OH⁸⁺ at a bond length of 1, lowest π state: a lower bound from the local energy, built term by term

An electron moves around two fixed nuclei on the z axis: A, of charge 8, at z = −0.5, and B, of charge 1, at z = 0.5. Its distances are a from A and b from B. E is the lowest level with angular momentum 1 about the z axis. In atomic units, without the constant Coulomb energy between A and B,
  H = −∇²/2 + V, with V = −8/a − 1/b.
A large variational calculation gives E ≈ −8.91820 (computed), and the continuum for this symmetry starts at 0. The task is to prove a lower bound without a basis set.

The configurations are |a − b| ≤ 1 ≤ a + b. Let c = (a² + b² − 1)/(2ab), the cosine of the angle between the directions to A and B. The lowest state is unique and has no nodes beyond those that its symmetry forces, so it is χ times a function of a and b, where χ = x + iy. As ∇²χ = 0, ∇²(χf) = χΔf, where Δf = ∇²f + 2∇χ·∇f/χ. Then
  |∇a|² = 1, |∇b|² = 1, ∇a·∇b = c, Δa = 4/a, Δb = 4/b.

The local energy of φ = χ exp(−S) is
  W = Hφ/φ = V + ΔS/2 − |∇S|²/2.
For any state ψ of this form, integration by parts gives ⟨ψ|H − W|ψ⟩ = ∫|∇ψ − ψ∇φ/φ|²/2 ≥ 0, so E ≥ inf W (Barta's inequality). Here S must be finite inside the region. It may have cusps, but no kink across a surface, which would add a delta function to W. W is concave in the coefficients of S, so optimizing them is a convex problem with one constraint for each configuration, and only a few constraints are active. Adding a multiple of f to S changes W at the rate Δf/2 − ∇S·∇f. It can raise the best bound by at most its coefficient times the sum of these rates, weighted by the active constraints' Lagrange multipliers. Limits are for ε → 0⁺. Where W diverges, the constraint is that its leading coefficient is not negative, and the rates are those of that coefficient. The rates use the printed coefficients. Multipliers and optimized values are only computed. The multipliers add up to 1, apart from those where W diverges, and negligible ones are left out. “Proved” means that W ≥ the bound, with its denominators cleared, was verified rigorously for all configurations by Bernstein subdivision. Proved bounds are rounded down, and the gaps and their percentages come from the bounds and E as printed.

Start with S = αa + βb, for which
  W = 2(α − 4)/a + (2β − 1)/b − α²/2 − β²/2 − αβc.
With β = 0.5 and α = 4, E ≥ −10.13 is proved, which leaves a gap of 1.2 to the computed E.
At the optimum, the active constraints are:
  (1) a = 1, b = 2 (on the axis, on the side of A): W = −α²/2 − αβ − β²/2 + 2α + β − 17/2, multiplier 1
  (2) a = 1 + ε, b = ε (at B): εW → 2β − 1, multiplier 1.8
  (3) a = ε, b = 1 + ε (at A): εW → 2α − 8, multiplier 1.3
Constraint (1) lies on a = b − 1, where
  W = (2β − 1)/b − (α + β)²/2 + 2(α − 4)/(b − 1).

Each new term comes from a scan of simple ones, with constants sized from the variational wave function. Every candidate in turn is added, with all the coefficients roughly optimized, and one is picked by how much of the gap it closes, with a penalty for a long Δf. The other candidates shown are sampled afterwards, favouring those that gain, but leaving out any that beat it or nearly tie. Pairs of the candidates shown are tried too, though some may be skipped. A pair is kept only if it looks clearly better than those tried that include the term picked and have no tiny coefficient. The search also tries dropping a term that it added earlier, or changing any constant in it. These tries are reported only when they are adopted.

Round 1. About 55 candidates are tried for a term γf, including these:
  f = (a − b)², Δf = 20 − 8a/b − 8b/a − 4c.
  f = a²/(0.5 + a), Δf = 10/(0.5 + a) − 8a/(0.5 + a)² + 2a²/(0.5 + a)³.
  f = a²/(0.5 + a²), Δf = 4(5 + 2a²)/(1 + 2a²)³.
Two more from the sample are left out, because their weighted sums of rates are unreliable.
With all the coefficients optimized again:
  f | rates at (1), (2), (3) | weighted sum | best γ | bound
  (a − b)² | −2, −4, −4 | −14 | −0.11 | −9.03
  a²/(0.5 + a) | −2.1, 0, 0 | −2.1 | no gain (meaning under about 1% of what is left to gain)
  a²/(0.5 + a²) | −1.5, 0, 0 | −1.5 | no gain
Keep (a − b)², so that S = αa + βb + γ(a − b)².
With γ = −0.11, β = 0.3 and α = 3.84, E ≥ −9.035 is proved, which leaves a gap of 0.12.
At the optimum, the active constraints are:
  (1) a = 0.474, b = 1.121 (on the side of A): multiplier 0.94
  (2) a = 1.3, b = 0.3 (on the axis, on the side of B): multiplier 0.06
Constraint (2) lies on a = 1 + b, where
  W = (2β − 4γ − 1)/b − (α + β)²/2 + 2(α + 2γ − 4)/(1 + b).

Round 2. About 55 candidates are tried for a term δf, including these:
  f = a/(3 + b), Δf = 4/(a(3 + b)) − 4a/(b(3 + b)²) − 2c/(3 + b)² + 2a/(3 + b)³.
  f = (a − b)³, Δf = −12a²/b + 48a + 12b²/a − 48b − 12ac + 12bc.
  f = b²/(3 + b), Δf = 10/(3 + b) − 8b/(3 + b)² + 2b²/(3 + b)³.
  f = ln(0.3 + (a − b)²), Δf = 8(a − b)/(a(0.3 + (a − b)²)) − 8(a − b)/(b(0.3 + (a − b)²)) + 4(1 − c)/(0.3 + (a − b)²) + 8(a − b)²(c − 1)/(0.3 + (a − b)²)².
  f = ln(2 + ab), Δf = 4a/(b(2 + ab)) + 4b/(a(2 + ab)) + 2c/(2 + ab) − a²/(2 + ab)² − b²/(2 + ab)² − 2abc/(2 + ab)².
  f = a/(1 + b), Δf = 4/(a(1 + b)) − 4a/(b(1 + b)²) − 2c/(1 + b)² + 2a/(1 + b)³.
With all the coefficients optimized again:
  f | rates at (1), (2) | weighted sum | best δ | bound
  a/(3 + b) | 0.025, −1.1 | −0.043 | −0.47 | −9.013
  (a − b)³ | −1.7, −15 | −2.5 | −0.028 | −8.965
  b²/(3 + b) | 0.045, 0.69 | 0.084 | 0.088 | −9.027
  ln(0.3 + (a − b)²) | −0.87, −7.9 | −1.3 | −0.040 | −8.982
  ln(2 + ab) | 0.066, 1.2 | 0.13 | 0.18 | −9.009
  a/(1 + b) | 0.046, −3.9 | −0.19 | −0.094 | −9.021
Keep (a − b)³, so that S = αa + βb + γ(a − b)² + δ(a − b)³.
With δ = −0.028, γ = −0.106, β = 0.23 and α = 3.896, E ≥ −8.967 is proved, which leaves a gap of 0.049.
At the optimum, the active constraints are:
  (1) a = 0.555, b = 1.042 (on the side of A): multiplier 0.83
  (2) a = 0.3, b = 1.3 (on the axis, on the side of A): multiplier 0.15
  (3) a = 1.3, b = 0.3 (on the axis, on the side of B): multiplier 0.02

Round 3. About 50 candidates are tried for a term ηf, including these:
  f = ln(a + b), Δf = 4/(a(a + b)) + 4/(b(a + b)) − 2(1 + c)/(a + b)².
  f = ln(5 + a² + b²), Δf = 4(26 + 3a² + 3b²)/(5 + a² + b²)².
  f = ln(0.2 + a²), Δf = 10/(0.2 + a²) − 4a²/(0.2 + a²)².
  f = ln(1 + a²), Δf = 10/(1 + a²) − 4a²/(1 + a²)².
  f = ab/(5 + a + b), Δf = 4a/(b(5 + a + b)) + 4b/(a(5 + a + b)) + 2c/(5 + a + b) − 2a(3 + c)/(5 + a + b)² − 2b(3 + c)/(5 + a + b)² + 4ab(1 + c)/(5 + a + b)³.
With all the coefficients optimized again:
  f | rates at (1), (2), (3) | weighted sum | best η | bound
  ln(a + b) | −0.53, −0.81, −0.81 | −0.58 | −0.049 | −8.938
  ln(5 + a² + b²) | 0.29, −0.58, −0.58 | 0.14 | 0.22 | −8.939
  ln(0.2 + a²) | −1.35, 6.56, −3.98 | −0.22 | −0.027 | −8.962
  ln(1 + a²) | 0.043, 2.2, −2.6 | 0.31 | 0.027 | −8.960
  ab/(5 + a + b) | −0.024, 0.47, 0.47 | 0.060 | 0.37 | −8.943
Some of their pairs, including the one that looked best, as ηf + ζg:
  f | g | best η, ζ | bound
  ln(5 + a² + b²) | ab/(5 + a + b) | 0.10, 0.28 | −8.934
  ln(0.2 + a²) | ab/(5 + a + b) | 0.0047, 0.41 | −8.942
  ln(a + b) | ln(0.2 + a²) | −0.048, −0.0040 | −8.938
  ln(0.2 + a²) | ln(1 + a²) | −0.017, 0.047 | −8.951
Keep ln(5 + a² + b²) and ab/(5 + a + b), so that S = αa + βb + γ(a − b)² + δ(a − b)³ + η ln(5 + a² + b²) + ζab/(5 + a + b).
With ζ = 0.3, η = 0.096, δ = −0.028, γ = −0.1001, β = 0.169 and α = 3.837, E ≥ −8.934 is proved, which leaves a gap of 0.016.
At the optimum, the active constraints are:
  (1) a = 0.459, b = 0.951 (on the side of A): multiplier 0.57
  (2) a = 1.09, b = 1.55 (on the side of A): multiplier 0.32
  (3) a = 0.21, b = 1.21 (on the axis, on the side of A): multiplier 0.1
  (4) a = 1.2, b = 0.2 (on the axis, on the side of B): multiplier 0.01

Round 4. About 40 candidates are tried for a term κf, including these:
  f = (a − b)⁴, Δf = 16(a − b)³/a − 16(a − b)³/b + 24(1 − c)(a − b)².
  f = ab/(0.5 + a + b), Δf = 4a/(b(0.5 + a + b)) + 4b/(a(0.5 + a + b)) + 2c/(0.5 + a + b) − 2a(3 + c)/(0.5 + a + b)² − 2b(3 + c)/(0.5 + a + b)² + 4ab(1 + c)/(0.5 + a + b)³.
  f = ln(0.2 + a²).
  f = a²/(0.5 + a²).
  f = (a − b)⁵, Δf = 20(a − b)⁴/a − 20(a − b)⁴/b + 40(1 − c)(a − b)³.
  f = b²/(0.5 + b²), Δf = 4(5 + 2b²)/(1 + 2b²)³.
With all the coefficients optimized again:
  f | rates at (1), (2), (3), (4) | weighted sum | best κ | bound
  (a − b)⁴ | 3.0, 0.73, −31, −33 | −1.5 | −0.0084 | −8.9216
  ab/(0.5 + a + b) | 0.086, −1.1, 2.8, 3.1 | 0.0080 | no gain
  ln(0.2 + a²) | 0.76, −4.1, 12, −4.0 | 0.28 | 0.00099 | −8.9334
  a²/(0.5 + a²) | 0.15, −1.2, 5.0, −1.0 | 0.19 | 0.0020 | −8.9333
  (a − b)⁵ | −2.4, −0.53, 39, −42 | 1.9 | 0.0055 | −8.9259
  b²/(0.5 + b²) | 0.295, −0.492, −1.03, 5.25 | −0.040 | −0.011 | −8.9334
Keep (a − b)⁴, so that S = αa + βb + γ(a − b)² + δ(a − b)³ + η ln(5 + a² + b²) + ζab/(5 + a + b) + κ(a − b)⁴.
With κ = −0.0083, ζ = 0.3, η = 0.096, δ = −0.0343, γ = −0.0851, β = 0.1474 and α = 3.8547, E ≥ −8.9217 is proved, which leaves a gap of 0.0035.
At the optimum, the active constraints are:
  (1) a = 0.335, b = 1.118 (on the side of A): multiplier 0.445
  (2) a = 1.3, b = 1.5 (on the side of A): multiplier 0.28
  (3) a = 0.58, b = 0.82 (on the side of A): multiplier 0.27
  (4) a = 1.3, b = 0.3 (on the axis, on the side of B): multiplier 0.005

Round 5. Try other constants in the term ln(5 + a² + b²), written as ln(k + a² + b²):
  k = 1: −8.9234
  k = 2: −8.9205
  k = 10: −8.9239
  k = 30: −8.9296
Keep k = 2, so that S = αa + βb + γ(a − b)² + δ(a − b)³ + η ln(2 + a² + b²) + ζab/(5 + a + b) + κ(a − b)⁴.
With κ = −0.008, ζ = 0.452, η = 0.041, δ = −0.0344, γ = −0.0783, β = 0.136 and α = 3.8425, E ≥ −8.9206 is proved, which leaves a gap of 0.0024.
At the optimum, the active constraints are:
  (1) a = 0.288, b = 1.063 (on the side of A): multiplier 0.37
  (2) a = 0.95, b = 1.16 (on the side of A): multiplier 0.35
  (3) a = 0.62, b = 0.854 (on the side of A): multiplier 0.19
  (4) a = 1.2, b = 2.2 (on the axis, on the side of A): multiplier 0.05
  (5) a = 2.2, b = 1.2 (on the axis, on the side of B): multiplier 0.04

Round 6. About 40 candidates are tried for a term νf, including these:
  f = (a − b)⁵.
  f = ln(0.2 + a²).
  f = ab/(1 + ab), Δf = −(1 − 5a² − ab − 5b² − a³b − ab³)/(ab(1 + ab)³).
  f = b²/(1 + b²), Δf = 2(5 + b²)/(1 + b²)³.
  f = b²/(0.5 + b²).
With all the coefficients optimized again:
  f | rates at (1), (2), (3), (4), (5) | weighted sum | best ν | bound
  (a − b)⁵ | −1.5, −0.093, −0.27, 3.8, −3.8 | −0.60 | −0.0023 | −8.91940
  ln(0.2 + a²) | 7.4, −3.9, −2.1, −4.1, −3.0 | 0.65 | 0.00090 | −8.92019
  ab/(1 + ab) | 1.44, −0.910, −0.101, −0.873, −0.873 | 0.12 | 0.0039 | −8.92023
  b²/(1 + b²) | −0.066, −0.53, 0.77, −0.49, −1.2 | −0.14 | −0.0058 | −8.92024
  b²/(0.5 + b²) | −0.18, −0.52, 0.54, −0.30, −1.1 | −0.21 | −0.0033 | −8.92022
Keep (a − b)⁵, so that S = αa + βb + γ(a − b)² + δ(a − b)³ + η ln(2 + a² + b²) + ζab/(5 + a + b) + κ(a − b)⁴ + ν(a − b)⁵.
With ν = −0.0023, κ = −0.0106, ζ = 0.45, η = 0.042, δ = −0.032, γ = −0.07316, β = 0.1319 and α = 3.8456, E ≥ −8.91944 is proved, which leaves a gap of 0.0012.

In all, S = 3.8456a + 0.1319b − 0.07316(a − b)² − 0.032(a − b)³ + 0.042 ln(2 + a² + b²) + 0.45ab/(5 + a + b) − 0.0106(a − b)⁴ − 0.0023(a − b)⁵
gives E ≥ −8.91944. The gap is 0.10% of the first one, and 0.014% of the binding energy. Optimized, all the terms give −8.91940, and leaving out one that was added earlier would give:
  without (a − b)²: −9.013
  without (a − b)³: −8.949
  without ln(2 + a² + b²): −8.9288
  without ab/(5 + a + b): −8.942
  without (a − b)⁴: −8.9247